7 + 3 unequal charges on the sphere S² with the long-range repulsion −r

10 classical particles lie on the unit sphere in ℝ³: 7 of kind A with charge q = 1 and 3 of kind B with charge q = 10. A pair at chord distance r has the energy qq′ times −r. Enclose the lowest total energy E₀.

Bounds are rounded outwards (lower ones down, upper ones up). Unless stated otherwise, gaps come from the printed bounds.

With t = x·y = 1 − r²/2, two unit charges have f(t) = −(2 − 2t)^(1/2). The zonal polynomials of S² are P₁ = t, P₂ = (3t² − 1)/2, P₃ = (5t³ − 3t)/2, P₄ = (35t⁴ − 30t² + 3)/8, … By the addition theorem, Σ_ij z_i z_j P_k(t_ij) ≥ 0 for any weights z.

First take z = q. Then any h = Σ c_k P_k ≤ f with c₁, c₂, … ≥ 0 gives E₀ ≥ [1369c₀ − 307h(1)]/2, as Σq = 37 and Σq² = 307. That is the Delsarte–Yudin problem for M = 1369/307 ≈ 4.459 equal particles. If their low multipoles vanished, a particle's partners would have Σ t^j = M⟨t^j⟩ − 1, with the uniform average ⟨t^j⟩, that is −1, 0.4864, −1, … The best h of degree m touches f at the nodes t of their Gauss or Radau rule, with weights w, and proves 153.5 Σ w f. The table uses the unrounded t and w.
m | t (w) | f(t) | lower bound
1 | −0.289 (3.46) | −1.606 | −852.61
2 | −1 (0.35), −0.209 (3.11) | −2.000, −1.555 | −849.62

A single h touches f at the same t for all pairs, whatever their charges. Instead give pairs of the kinds a and b their own h_ab = c_ab + Σ G_k[a, b] P_k ≤ f. If the matrices G_k are positive semidefinite, each multipole term T_k = ½ Σ_ij q_i q_j G_k[a_i, a_j] P_k(t_ij) is nonnegative, and E is a constant plus Σ_pairs qq′(f − h_ab) + Σ T_k. A certificate of degree 4, checked in interval arithmetic, is
h_AA = −1.35271 + 0.7955 P₁ + 0.1872 P₂ + 0.075 P₃ + 0.036 P₄
h_AB = −1.37148 + 0.7065 P₁ + 0.0787 P₂ − 0.0011 P₃ − 0.0091 P₄
h_BB = −1.41363 + 0.6275 P₁ + 0.0331 P₂ + 0.0001 P₃ + 0.0024 P₄
The G_k pass an exact positivity test, with determinants 3.4×10⁻⁵, 2.6×10⁻⁶, 6.3×10⁻⁶, 3.6×10⁻⁶. The constant is qq′c_ab for each pair, less ½q² Σ_k G_k[a, a] for each particle:
E₀ ≥ 21 × (−1.35271) + 210 × (−1.37148) + 300 × (−1.41363) − 3.5 × 1.0937 − 150 × 0.6631 = −843.79966.

Semidefinite programs give the best certificates. The middle columns are the dual optimum's nearest shell with at least 0.05 partners, as t (partners), and are uncertified.
degree | A around A | A around B | B around B | lower bound | seconds
1 | 0.197 (6) | −0.085 (7) | −0.466 (2) | −849.53 | 0.07
2 | 0.698 (2.94) | 0.059 (6.61) | −0.5 (2) | −844.45 | 0.1
4 | 0.81 (4.5) | 0.018 (5.56) | −0.453 (2) | −843.759 | 0.2
5 | 0.869 (2.56) | 0.112 (5.33) | −0.49 (2) | −843.424 | 0.2
9 | 0.891 (2.08) | 0.119 (4.98) | −0.482 (2) | −843.3755 | 0.4
16 | 0.886 (2.21) | 0.126 (4.69) | −0.478 (2) | −843.3645 | 0.7

The best of 800 numerical descents (point group C3v) has its nearest pairs in these ranges (up to four in a row).
pairs | t (partners) | energy of all such pairs
A around A | 0.92 to 0.89 (1.71), 0.76 (0.86), −0.78 (0.86), −0.94 to −0.96 (2.57) | −28.1006
A around B | 0.17 (4), −0.03 (1), −0.24 (1), −0.43 (1) | −295.8427
B around B | −0.5 (2) | −519.3422
So −843.3645 ≤ E₀ ≤ −843.2855. Relative to the correlation energy (the 135.3 saved over random positions), the gap is 4.7% with a single h of degree 2, and with matrices 4.6% at degree 1, 0.86% at 2, 0.35% at 4, 0.10% at 5, 0.067% at 9 and 0.058% at 16.

From unrounded values, the last gap comes from T₁₁ (25%), f − h on AA pairs (20%), T₄ (19%), T₈ (13%) and other terms, each no larger (23% in all). In the degree-16 certificate, the top eigenvectors of G₁, G₂, …, times the charges, weight a B 8.74, 3.88, 0.05, −2.79, −0.68 times as much as an A, against the charge ratio 10.